Bounds on the spin states of a ligand-centred triangle of ions of spin 1/2, 1 and 1

The cluster has seven orbitals and nine electrons, with model parameters in eV:
- ion A: orbital d₁ at ε = 0; U = 3
- ions B and C: orbitals d₁ and d₂ at ε = −2; U = 3, J = 0.5
- ligand L: orbitals x and y at ε = −8; U = 4, J = 0.8
Each atom has Σ εᵢnᵢ + U Σ nᵢ↑nᵢ↓, plus Kanamori's (U − 5J/2)nᵢnⱼ − 2J Sᵢ·Sⱼ + J(c†ᵢ↑c†ᵢ↓cⱼ↓cⱼ↑ + h.c.) for each pair of its orbitals. The hopping −t Σσ (c†ᵢσ cⱼσ + h.c.) has t = 0.6 for A(d₁)–L(x); t = −0.3 for B(d₁)–L(x) and C(d₁)–L(x); t = 0.52 for B(d₁)–L(y); t = −0.52 for C(d₁)–L(y).

E(S) is this finite model's lowest energy with total spin S, measured from −21 eV, the rounded minimum without hopping. Which spin is lowest, and how much of the Hilbert space does a proof need?

Bounds are rounded outwards (lower ones down, upper ones up, after a tiny safety margin that can shift even round values). Unless stated otherwise, differences and percentages come from the printed numbers.

Write n(s) for an atom with n electrons and spin s. The atomic multiplets used below are
- A: 0(0) at 0; 1(1/2) at 0; 2(0) at 3
- B and C: 1(1/2) at −2; 2(1) at −2.5; 2(0) at −1.5; 3(1/2) at 0.5
- L: 2(1) at −14.4; 2(0) at −12.8 and −11.2; 3(1/2) at −16; 4(0) at −16

Sort the states of spin S into classes by the multiplet on each atom, merging classes that differ by a symmetry of the bond pattern. If a state's parts have lengths xₖ, then ⟨H⟩ ≥ Σ fₖxₖ² − 2Σ τₖₗxₖxₗ, where fₖ is class k's atomic energy and τₖₗ, for l < k, is the norm of the hopping between two classes. So this comparison matrix's lowest eigenvalue bounds E(S) from below. H also conserves the parity of the electron count in each of {A(d₁), B(d₁), C(d₁), L(x), L(y)}, B(d₂) and C(d₂), so each parity sector can have its own matrix, and E(S) is at least the least of their bounds. Numerically a lowest state lies in (odd, odd, odd) for S = 1/2, 3/2 and 5/2. There the matrix has 25 classes for S = 1/2, 19 classes for S = 3/2 and five classes for S = 5/2, of which the table lists the main ones.

class | A B C L | f | τ to earlier rows, S = 1/2 | τ to earlier rows, S = 3/2 | τ to earlier rows, S = 5/2 | x² at the bound, S = 1/2 | true weight
1 | 1(1/2) 2(1) 2(1) 4(0) | 0 | – | – | – | 0.802 | 0.897
2 | 1(1/2) 2(1) 2(0) 4(0) | 1 | – | – | no such state | 0.030 | <10⁻⁵
3 | 0(0) 3(1/2) 2(1) 4(0) | 3 | – | – | no such state | 0.007 | 0.0007
4 | 1(1/2) 3(1/2) 2(1) 3(1/2) | 3 | 0.849 to 1, 0.600 to 2, 0.849 to 3 | 0.849 to 1, 0.600 to 2, 0.849 to 3 | 0.849 to 1 | 0.106 | 0.066
5 | 2(0) 2(1) 2(1) 3(1/2) | 3 | 0.600 to 1 | 0.600 to 1 | 0.600 to 1 | 0.035 | 0.033
6 | 1(1/2) 3(1/2) 1(1/2) 4(0) | 3.5 | 0.735 to 4 | 0.735 to 4 | no such state | 0.005 | 0.0005
7 | 2(0) 2(1) 1(1/2) 4(0) | 3.5 | 0.794 to 5 | 0.849 to 5 | no such state | 0.002 | 0.0005
8 | 1(1/2) 3(1/2) 2(0) 3(1/2) | 4 | 0.600 to 2, 0.424 to 6 | 0.600 to 2, 0.424 to 6 | no such state | 0.003 | 0.00002
9 | 2(0) 2(1) 2(0) 3(1/2) | 4 | 0.600 to 2, 0.424 to 7 | 0.600 to 2, 0.424 to 7 | no such state | 0.002 | 0.00002
10 | 1(1/2) 3(1/2) 3(1/2) 2(1) | 7.6 | 0.735 to 4, 0.735 to 8 | 0.849 to 4, 0.600 to 8 | 0.849 to 4 | 0.001 | 0.0003
11 | 2(0) 3(1/2) 2(1) 2(1) | 7.6 | 0.600 to 4, 0.664 to 5, 0.520 to 9 | 0.600 to 4, 0.701 to 5, 0.520 to 9 | 0.600 to 4, 0.735 to 5 | 0.002 | 0.0006
12 | 1(1/2) 3(1/2) 3(1/2) 2(0) | 9.2 | 0.735 to 4, 0.424 to 8 | 0.735 to 4, 0.424 to 8 | no such state | 0.0008 | 0.0003
13 | 2(0) 3(1/2) 2(1) 2(0) | 9.2 | 0.600 to 4, 0.600 to 5, 0.300 to 9 | 0.600 to 4, 0.671 to 5, 0.300 to 9 | no such state | 0.001 | 0.0005
14 | 2(0) 3(1/2) 2(1) 2(0) | 10.8 | 0.600 to 4, 0.562 to 5, 0.300 to 9 | 0.600 to 4, 0.600 to 5, 0.300 to 9 | no such state | 0.0008 | 0.0001
the rest | … | … | … | … | … | 0.002 | 0.0001

With their entries unrounded, the whole matrices' lowest eigenvalues are at least −0.4334, −0.4366 and −0.3405. Next, keep all states below a cut in f. Alone they give an upper bound. Keeping their coupling to the rest, whose own block is replaced by floors from its comparison matrix, gives a lower bound. For S = 1/2 the cuts keep 2, 12, 161, 319 and 435 of 490 states. The last row is a verified diagonalization, and the others took 2.0 s in all.

method | E(1/2) | E(3/2) | E(5/2)
classes by charge alone | ≥ −0.6334 | ≥ −0.5199 | ≥ −0.3430
classes by multiplet | ≥ −0.4734 | ≥ −0.4740 | ≥ −0.3430
classes by multiplet and parity | ≥ −0.4334 | ≥ −0.4366 | ≥ −0.3405
cut at 1 eV | [−0.434, 0.001] | [−0.437, 0.001] | [−0.341, 0.001]
cut at 3 eV | [−0.434, 0.001] | [−0.437, 0.001] | [−0.341, 0.001]
cut at 6 eV | [−0.3550, −0.3296] | [−0.3525, −0.3290] | [−0.3376, −0.3250]
cut at 10 eV | [−0.3458, −0.3438] | [−0.3446, −0.3429] | [−0.3376, −0.3375]
cut at 16 eV | [−0.3458, −0.3455] | [−0.3446, −0.3444] | [−0.3376, −0.3375]
all states | [−0.34574, −0.34573] | [−0.34455, −0.34454] | [−0.33760, −0.33759]

For S = 1/2 the multiplet bound in the sector shown misses the last row's upper end by 0.08767 eV, or 25% of |E(1/2)|, which measures the gain from hopping. Making the true state's couplings between classes all negative accounts for 0.1% of the unrounded slack; that part is interference around loops of classes. The ground state is a doublet, and the quartet is 1.18 to 1.20 meV higher. Given its upper bound, the rows down to the cut at 10 eV already exclude the other spins shown. Comparing the bounds by multiplet and parity with each other would wrongly favour S = 3/2.

With every hopping scaled, the bound by multiplet and parity and a numerical eigenvector give these brackets.

factor | E(1/2) | E(3/2) | E(5/2) | width/|E(1/2)|
0.25 | [−0.02279, −0.02245] | [−0.02281, −0.02244] | [−0.02243, −0.02241] | 1.5%
0.5 | [−0.0945, −0.0890] | [−0.0948, −0.0889] | [−0.08871, −0.08849] | 6.2%
1.5 | [−1.148, −0.746] | [−1.139, −0.742] | [−0.723, −0.711] | 54%
2 | [−2.221, −1.269] | [−2.155, −1.258] | [−1.201, −1.174] | 75%